Ranking four arrangements of He₃⁴⁺ at R = 2 bohr

Two electrons move in the continuum around fixed charges Z = 2, 2 and 2. In atomic units Ĥ is the sum of h = −∇²/2 − ΣZ/r for each electron and the Coulomb energies among the electrons and among the centres. With R = 2, the shapes are:
(a) He(1), He(2) and He(3) lie on a line in that order, with spacing R (D∞h)
(b) He(1) and He(3) are each a distance R from He(2), at an angle of 90° (C2v, in the yz plane)
(c) He(1) and He(3) are each a distance R from He(2), at an angle of 120° (C2v, in the yz plane)
(d) He(1), He(2) and He(3) form an equilateral triangle of side R (D3h)
How are their lowest singlets and triplets ordered?

Bounds are rounded outwards (lower ones down, upper ones up). Widths come from the printed bounds.

Each shape's own Coulomb energy, and certified bounds on its lowest one-electron levels, are:

shape | centres' energy | lower bounds on the levels of h
(a) | 2·4/2 + 4/4 = 5 | 1σg −4.063, 1σu −3.536, 2σg −3.349
(b) | 2·4/2 + 4/2.828 ≈ 5.414 | 1a₁ −4.169, 1b₂ −3.677, 2a₁ −3.545
(c) | 2·4/2 + 4/3.464 ≈ 5.155 | 1a₁ −4.101, 1b₂ −3.595, 2a₁ −3.420
(d) | 3·4/2 = 6 | 1a₁′ −4.389, 1e′ −3.784, 1a₂″ −2.414

The electrons' repulsion is positive, so filling those levels gives a lower bound, called bare. Bazley's bound restores part of the repulsion, by the Cauchy–Schwarz inequality 1/r₁₂ ≥ (Q r₁₂ Q)⁻¹ on a set Q of orbital pairs. Correlated Gaussians give the upper bound. If that lies below Bazley's bound ρ on the next level of the same symmetry (or a later one, if several are treated together), their residual, weighted by the inverse kinetic energy, gives a third lower bound (Temple and Lehmann). The lowest singlet has no node and so is totally symmetric, while for other spins the lower bounds are taken over every symmetry and Gaussians are tried in the likeliest. The leading configurations' weights are uncertified. Energies below include the centres' own, unrounded. Each enclosure's width is divided by the difference between the table's highest and lowest upper bounds, and braces group overlapping enclosures.

singlet | lowest found | bare | Bazley | best enclosure | width
(a) | ¹Σg⁺ (1σg)² 73% | −3.126 | −2.338 | [−2.3046307, −2.3045932] | 0.015%
(b) | ¹A₁ (1a₁)² 83% | −2.924 | −2.201 | [−2.1794056, −2.1793318] | 0.029%
(c) | ¹A₁ (1a₁)² 77% | −3.048 | −2.281 | [−2.2553462, −2.2552742] | 0.028%
(d) | ¹A₁′ (1a₁′)² 94% | −2.778 | −2.065 | [−2.0482249, −2.0482108] | 0.0055%

So (a) < (c) < (b) < (d), with (a) the lowest of these by at least 0.0492470. Of 6 comparisons with the upper bounds, the bare bounds settle 0, Bazley's 6 and the best 6. Without the centres' energy the order is (d) < (b) < (c) < (a).

triplet | lowest found | bare | Bazley | best enclosure | width
(a) | ³Σu⁺ 1σg 1σu 96% | −2.599 | −2.161 | [−2.1528079, −2.1527869] | 0.0041%
(b) | ³B₂ 1a₁ 1b₂ 98% | −2.432 | −1.967 | [−1.9615091, −1.9614618] | 0.0093%
(c) | ³B₂ 1a₁ 1b₂ 97% | −2.542 | −2.093 | [−2.0855797, −2.0855460] | 0.0066%
(d) | ³E′ 1a₁′ 1e′ over 99% | −2.173 | −1.648 | [−1.64217729, −1.64217214] | 0.0010%

So (a) < (c) < (b) < (d), with (a) the lowest of these by at least 0.0672072. Of 6 comparisons with the upper bounds, the bare bounds settle 0, Bazley's 6 and the best 6. Without the centres' energy the order is (d) < (b) < (c) < (a).